Seven particles with a power-law potential in two dimensions: the lowest level of each permutation symmetry

Seven particles of equal mass move in the two-dimensional continuum at zero total momentum, with H = Σpᵢ²/2m + Σv(rᵢⱼ) over 21 pairs and v(r) = r⁴. Units are ħ = m = 1. Functions of their positions are sorted by Young diagrams, from the symmetric [7] to the antisymmetric [1,1,1,1,1,1,1]. Bound the bottom E of the spectrum for each diagram. Which orderings follow?

Bounds and ranges are rounded outwards (lower ends down, upper ends up). Gaps come from the printed numbers.

Pairs. At zero total momentum H is the sum over pairs of ap² + v with a = 2/7 (Hall–Post), so an even pair is above that operator's lowest even level, and an odd pair above its lowest odd one. These are at least 1.017 and 2.340. On average, even pairs outnumber odd ones by the diagram's content, Σ(column − row).
Stars. H is also half the sum, over each choice of a central particle, of the others moving independently around it in ap² + v with a = 1/6 (Lévy-Leblond). They must fill its levels as if each column of the diagram were one kind of fermion. Let Fₙ be the sum of the lowest n states; labels such as 1p count the levels within a partial wave. A column of length n then contributes [(7 − n)Fₙ + nFₙ₋₁]/2. The lowest states are at or above 0.710 (1s), 1.633 (1p ×2), 2.703 (1d ×2) and 2.886 (2s).
diagram | content | even, odd pairs | pairs: E ≥
[7] | 21 | 21, 0 | 21.35
[6,1] | 14 | 17.5, 3.5 | 25.98
[5,2] | 9 | 15, 6 | 29.29
[5,1,1] | 7 | 14, 7 | 30.61
[4,3] | 6 | 13.5, 7.5 | 31.27
[4,2,1] | 3 | 12, 9 | 33.26
[4,1,1,1] | 0 | 10.5, 10.5 | 35.24
[3,3,1] | 1 | 11, 10 | 34.58
[3,2,2] | −1 | 10, 11 | 35.91
[3,2,1,1] | −3 | 9, 12 | 37.23
[3,1,1,1,1] | −7 | 7, 14 | 39.87
[2,2,2,1] | −6 | 7.5, 13.5 | 39.21
[2,2,1,1,1] | −9 | 6, 15 | 41.20
[2,1,1,1,1,1] | −14 | 3.5, 17.5 | 44.50
[1,1,1,1,1,1,1] | −21 | 0, 21 | 49.14
Stars beat pairs for none of these; for [1,1,1,1,1,1,1] they give 3.5 F₆ ≥ 42.93.

Upper bounds come from one determinant for each column, a product that has exactly that symmetry because the columns fill nested sets of oscillator orbitals, the lowest being exp(−r²/2s), filled in the order x, y, xx, xy, …. With Q quanta, their internal kinetic energy is (Q + 6)/2s, and their potential energy is a sum of Talmi integrals Iₖ, the means of v in the densities r²ᵏ exp(−r²/2s). As v is convex in r², any tangent α + λr² lies below it, and that solvable problem bounds E from the same side (envelope theory). The gap to the best lower bound is relative to the trial state's kinetic energy.
diagram | Q | ⟨V⟩ | s | E ≤ | envelope: E ≥ | gap
[7] | 0 | 21I₀ | 0.207 | 21.70 | 17.21 | 2.4%
[6,1] | 1 | (35/2)I₀ + (7/2)I₁ | 0.198 | 26.46 | 21.14 | 2.7%
[5,2] | 2 | (59/4)I₀ + (11/2)I₁ + (3/4)I₂ | 0.191 | 31.38 | 25.26 | 10%
[5,1,1] | 2 | 14I₀ + 7I₁ | 0.193 | 31.16 | 25.26 | 2.7%
[4,3] | 3 | (51/4)I₀ + 6I₁ + (9/4)I₂ | 0.185 | 36.44 | 29.56 | 21%
[4,2,1] | 3 | (23/2)I₀ + (17/2)I₁ + I₂ | 0.187 | 36.10 | 29.56 | 12%
[4,1,1,1] | 4 | (81/8)I₀ + 10I₁ − (11/8)I₂ + (9/4)I₃ | 0.179 | 41.88 | 34.02 | 24%
[3,3,1] | 4 | (39/4)I₀ + (17/2)I₁ + (11/4)I₂ | 0.182 | 41.19 | 34.02 | 24%
[3,2,2] | 4 | 9I₀ + 10I₁ + 2I₂ | 0.183 | 40.99 | 34.02 | 19%
[3,2,1,1] | 5 | (131/16)I₀ + (181/16)I₁ − (27/16)I₂ + (51/16)I₃ | 0.175 | 47.08 | 38.63 | 27%
[3,1,1,1,1] | 6 | (25/4)I₀ + (107/8)I₁ − (7/2)I₂ + (39/8)I₃ | 0.172 | 52.43 | 43.38 | 26%
[2,2,2,1] | 6 | 6I₀ + (99/8)I₁ − (3/4)I₂ + (27/8)I₃ | 0.173 | 52.02 | 43.38 | 25%
[2,2,1,1,1] | 7 | (79/16)I₀ + (221/16)I₁ − (63/16)I₂ + (99/16)I₃ | 0.169 | 57.80 | 48.26 | 25%
[2,1,1,1,1,1] | 8 | 3I₀ + 17I₁ − 8I₂ + 9I₃ | 0.166 | 63.34 | 53.28 | 24%
[1,1,1,1,1,1,1] | 11 | (173/8)I₁ − (39/2)I₂ + (207/8)I₃ − (53/4)I₄ + (25/4)I₅ | 0.156 | 81.58 | 69.02 | 23%

What follows. The bounds order 84 of the 105 pairs of diagrams, through chains of these steps: [7] is below [6,1]; [6,1] is below [5,2] and [5,1,1]; [5,2] is below [4,2,1], [4,1,1,1], [3,3,1] and [3,2,2]; [5,1,1] is below [4,3], [4,2,1], [4,1,1,1], [3,3,1] and [3,2,2]; [4,3] and [4,2,1] are below [3,2,1,1], [3,1,1,1,1] and [2,2,2,1]; [4,1,1,1], [3,3,1] and [3,2,2] are below [3,1,1,1,1], [2,2,2,1] and [2,2,1,1,1]; and more. Among them is [5,1,1] < [4,3], where neither diagram comes from the other by moving boxes downwards. The step from [7] to [6,1] costs between 4.28 and 5.11.